A donor with mass ratio 2 in a magnetic field of 0.8, m = −1, odd in z: a short moment bootstrap, with its complete proof

An electron moves at distance r from a charge 1 fixed at the origin, and at distance ρ from the z axis. Its mass is 2 along z and 1 across, so throughout, the z terms of ∇² and of products of gradients are divided by 2. A magnetic field of strength 0.8 is parallel to z. In the symmetric gauge, and with spin left out, it adds 0.8²/8 times the squared distance from the axis, and 0.8/2 times the angular momentum about it. E is the lowest level with angular momentum −1 about the z axis that is odd in z. In the crystal's effective atomic units
  H = −∇²/2 + V, with V = −1/r − 2/5 + 2ρ²/25.
A large variational calculation gives a computed E, which guides the searches but is not used in the proofs. The task is to bound E from both sides without a basis set, by a proof that can be checked by hand.

The configurations are 0 ≤ ρ ≤ r. The lowest state is unique and has no nodes beyond those that its symmetry forces, so it is χ times a function of r and ρ, where χ = (x − iy)z. As ∇²χ = 0, ∇²(χf) = χΔf, where Δf = ∇²f + 2∇χ·∇f/χ. Then
  |∇r|² = 1/2 + ρ²/(2r²), |∇ρ|² = 1, ∇r·∇ρ = ρ/r, Δr = 5/r − ρ²/(2r³), Δρ = 3/ρ.

Let ψ be the lowest state, ⟨X⟩ the mean of X with weight |ψ|², and g = ∇ ln(ψ/χ). For any function f, ⟨f(H − E)⟩ = 0, which after integrating by parts reads
  ⟨f|g|²/2 + f(V − E) − Δf/4⟩ = 0.
For any vector field Y, integrating by parts gives
  ⟨Y·g + div Y/2⟩ = 0,
where div includes the weight |χ|², so that div(h∇v) = ∇h·∇v + hΔv. Here Y and ∇f must stay bounded near the charges, have no jumps, and grow at most like a power, so that no boundary term is left. The bootstrap keeps a few of these identities, forgets that they come from a wave function, and allows any probability distribution of the configuration and of g that satisfies them. The bound is the lowest energy of any allowed distribution. An identity that this distribution already satisfies can't improve it alone. One that it violates may not either, if other distributions tie with it. To prove a bound, add the identities with multipliers, so that f and Y become sums, and κ multiplies the virial theorem, ⟨|g|²/2 − V′/2⟩ = 0, where V′ is the derivative of V with respect to a dilation, which multiplies each term by its degree in length. Completing the square in g gives
  ⟨f(V − E) − κV′/2 − Δf/4 + div Y/2 − |Y|²/(2(f + κ))⟩ ≤ 0, provided that f ≥ 0 and f + κ ≥ 0.
So if the function in these brackets is nowhere negative with E₀ in place of E, then (E − E₀)⟨f⟩ ≥ 0, and E ≥ E₀. “Proved” means that this was verified rigorously for all configurations by Bernstein subdivision. Proved bounds are rounded outwards, the window comes from the printed bounds, and its percentage is rounded up. Limits are for ε → 0⁺, and a vanishing probability can still add to a mean that is large there. The distributions are rounded, so they meet even the kept identities only to within about 3% of their terms.

Each round scans a list of 11 simple identities for single additions, taking each f with its matching Y. It also looks for groups, by adding all the identities up to some degree and, if they gain, dropping the least useful in turn. It sets aside additions that gain too little, are numerically doubtful, or would bring more than 6 new identities or 9 in all. Of the rest it keeps the one with the largest estimate of ln(old gap/new gap)/(n + 1), even if another has a better bound. Here n is the number of identities added, and the gap is to the computed E. Any other additions shown are picked afterwards, and only if their bounds are worse and don't nearly tie. The tests on the distributions also come afterwards, and play no part in the choice.

Start with (1) and (2):
  (1) f = 1: ⟨|g|²⟩/2 − ⟨1/r⟩ − 2/5 + 2⟨ρ²⟩/25 − E = 0.
  (2) Y = ∇r: ⟨∇r·g⟩ + 5⟨1/r⟩/2 − ⟨ρ²/r³⟩/4 = 0.
With f = 1 and Y = 0.5∇r, E ≥ −0.47 is proved.

Round 1. Some of the candidate identities:
  (3) Y = ρ∇ρ: ⟨ρ∇ρ·g⟩ + 2 = 0.
  (4) f = ρ²: ⟨ρ²|g|²⟩/2 − 2 − ⟨ρ²/r⟩ − 2⟨ρ²⟩/5 + 2⟨ρ⁴⟩/25 − E⟨ρ²⟩ = 0.
  (5) Y = ρ²∇r: ⟨ρ²∇r·g⟩ + 7⟨ρ²/r⟩/2 − ⟨ρ⁴/r³⟩/4 = 0.
  (6) The virial theorem, from ⟨[H, G]⟩ = 0 for the generator G of dilations: ⟨|g|²⟩/2 − ⟨1/r⟩/2 − 2⟨ρ²⟩/25 = 0.
  (7) f = r: ⟨r|g|²⟩/2 − 5⟨1/r⟩/4 + ⟨ρ²/r³⟩/8 − 1 − 2⟨r⟩/5 + 2⟨rρ²⟩/25 − E⟨r⟩ = 0.
  (8) Y = r∇r: ⟨r∇r·g⟩ + 11/4 = 0.
Adding identities to those kept so far would give (computed):
  (3): E ≥ −0.01
  (4) and (5): no gain (meaning under about 1% of what is left to gain)
  (6): no gain
  (7) and (8): E ≥ −0.44
Keep (3). With f = 1 and Y = 0.6∇r + 0.24ρ∇ρ, E ≥ −0.011 is proved.
The allowed distribution with the lowest energy is about this one (computed), which no wave function has:
  probability 0.912 at r = 2.05, ρ = 2.05 (perpendicular to the axis), with g = −0.6∇r − 0.492∇ρ
  probability 0.088 at r = 1/ε, ρ = 0 (far away, along the axis), with g = −0.6∇r

Round 2. Some of the candidate identities, tested on this distribution with E = −0.011:
  (4) as above.
    Here the left side is 2.29 − 2.00 − 1.87 − 1.53 + 1.29 + 0.04 ≈ −1.78.
  (5) as above.
    Here the left side is −4.19 + 6.54 − 0.47 ≈ 1.88.
  (7) as above.
    Here the left side tends to −∞.
  (8) as above.
    Here the left side tends to −∞.
  (9) f = r²: ⟨r²|g|²⟩/2 − 11/4 − ⟨r⟩ − 2⟨r²⟩/5 + 2⟨r²ρ²⟩/25 − E⟨r²⟩ = 0.
    Here the left side tends to −∞.
  (10) Y = r²∇r: ⟨r²∇r·g⟩ + 3⟨r⟩ + ⟨ρ²/r⟩/4 = 0.
    Here the left side tends to −∞.
  (6) as above.
    Here the left side is 0.552 − 0.222 − 0.307 ≈ 0.023.
Adding identities to those kept so far would give (computed):
  (4) and (5): E ≥ 0.049
  (7) and (8): no gain
  (9) and (10): no gain
  (6): no gain
Keep (4) and (5). Leaving one of them out would give, for example (computed):
  (4) alone: no gain
With none left out, the optimum is near f = 1 + 0.0286ρ² and Y = (0.45 + 0.0633ρ²)∇r + 0.278ρ∇ρ.
The search goes on, and adds identities in one more round. A short proof is then sought for each round in turn, from the last back, and this is the latest round that gives one. The best bound proved along the way, by Bernstein subdivision, is E ≥ 0.1392, with f = 1 + 1.056r + 0.0007ρ², Y = (1.1682 + r + 0.0006ρ²)∇r + (0.42rρ − 0.575ρ)∇ρ and κ = 0.5.

No short proof is found for E₀ = 0.04, so settle for E₀ = 0.02. Try larger and larger scales for the multipliers, rounding them to whole numbers one at a time and optimizing the rest again. The shortest proof found has f = 32 + ρ² and Y = (15 + 2ρ²)∇r + 9ρ∇ρ. Then
  Δf = 8
  div Y = 75/r − 15ρ²/(2r³) + 36 + 14ρ²/r − ρ⁴/r³
  |Y|² = (15 + 2ρ²)²/2 + ρ²(15 + 2ρ²)²/(2r²) + 18ρ²(15 + 2ρ²)/r + 81ρ²
  U = f(V − E₀) − Δf/4 + div Y/2 = 5.5/r − 3.75ρ²/r³ + 2.56 + 6ρ²/r − 0.5ρ⁴/r³ + 2.14ρ² + 0.08ρ⁴
No term of f is negative, so it remains to show that 2fU ≥ |Y|². Multiply by D = 50r³, which is positive:
  2DU = 550r² − 375ρ² + 256r³ + 600r²ρ² − 50ρ⁴ + 214r³ρ² + 8r³ρ⁴
  D|Y|² = 5625r³ + 5625rρ² + 13500r²ρ² + 5550r³ρ² + 1500rρ⁴ + 1800r²ρ⁴ + 100r³ρ⁴ + 100rρ⁶
  N = D(2fU − |Y|²) = 17600r² − 12000ρ² + 2567r³ − 5625rρ² + 6250r²ρ² − 1975ρ⁴ + 1554r³ρ² − 1500rρ⁴ − 1200r²ρ⁴ − 50ρ⁶ + 370r³ρ⁴ − 100rρ⁶ + 8r³ρ⁶
N/(Df²) is lowest near r = 2.4, ρ = 2.4, so try simple squares, including some that are small there, along with factors that can't be negative in any configuration, and choose among them by linear programming:
  N = 2ρ⁴(35 + 27r + rρ²)(5 − 2r)² + 40r²ρ²(6 − ρ²)² + 1000ρ²(2 − r)² + 25(640 + 65r + 149ρ² + 58rρ² + 2ρ⁴ + 6rρ⁴)(r² − ρ²) + 1600r² + 942r³ + 85r²ρ² + 104r³ρ² + 30r²ρ⁴ + 4r³ρ⁴
In the final forms, every term is a product of squares and of factors that are nonnegative in the allowed ranges, so N ≥ 0 everywhere, and E ≥ 0.02.

For an upper bound, try ψ = χP exp(−S), with S = αr and P a polynomial. With the parameters optimized (computed), a constant polynomial gives 0.207. Add up to three more terms, one at a time, for as long as each closes at least 5% of the gap to the computed E and leaves the working short.
For the first of them, eight candidates are tried. The best, and a few of those that do clearly worse, would give:
  r⁴: 0.171
  r³: 0.167
  r² − ρ²: 0.188
Keep r³.
The other seven are tried for the next term, and are listed in the same way:
  r⁴: 0.166
  rρ²: 0.159
  r: 0.166
  ρ⁴: 0.154
Keep ρ⁴.
The other six are tried for the next term, and are listed in the same way:
  ρ²: 0.1537
  r: 0.1533
  r⁴: 0.1531
Keep r⁴.

Take S = 23r/12 and P = 41 + 26r³ − 3ρ⁴ − 2r⁴. By the variational principle E ≤ ⟨WP² + |∇P|²/2⟩/⟨P²⟩, where ⟨X⟩ is now the mean of X with weight |χ|² exp(−2S). Here
  W = V + ΔS/2 − |∇S|²/2 = 91/(24r) − 23ρ²/(48r³) − 3797/2880 − 529ρ²/(576r²) + 2ρ²/25
  P² = 1681 + 2132r³ − 164r⁴ − 246ρ⁴ + 676r⁶ − 104r⁷ − 156r³ρ⁴ + 4r⁸ + 12r⁴ρ⁴ + 9ρ⁸
  |∇P|²/2 = 1521r⁴ + 1521r²ρ² − 312r⁵ − 312r³ρ² − 936rρ⁴ + 16r⁶ + 16r⁴ρ² + 96r²ρ⁴ + 72ρ⁶
Averaged over directions with weight |χ|², ρ² → 4r²/7, ρ⁴ → 8r⁴/21, ρ⁶ → 64r⁶/231, ρ⁸ → 640r⁸/3003 and ρ¹⁰ → 512r¹⁰/3003. The radial integral has the weight r⁶, with r from 0 to ∞. Every integrand is then a polynomial times an exponential, and ∫rⁿ exp(−kr) = n!/kⁿ⁺¹.
With the exact means, ⟨P²⟩ ≈ 67510 and ⟨WP² + |∇P|²/2⟩ ≈ 10340, which proves E ≤ 0.154.

Together, 0.02 ≤ E ≤ 0.154, a window of 0.134. The continuum for this symmetry starts at 0.4, so the state is bound, and the window is at most 55% of its binding energy.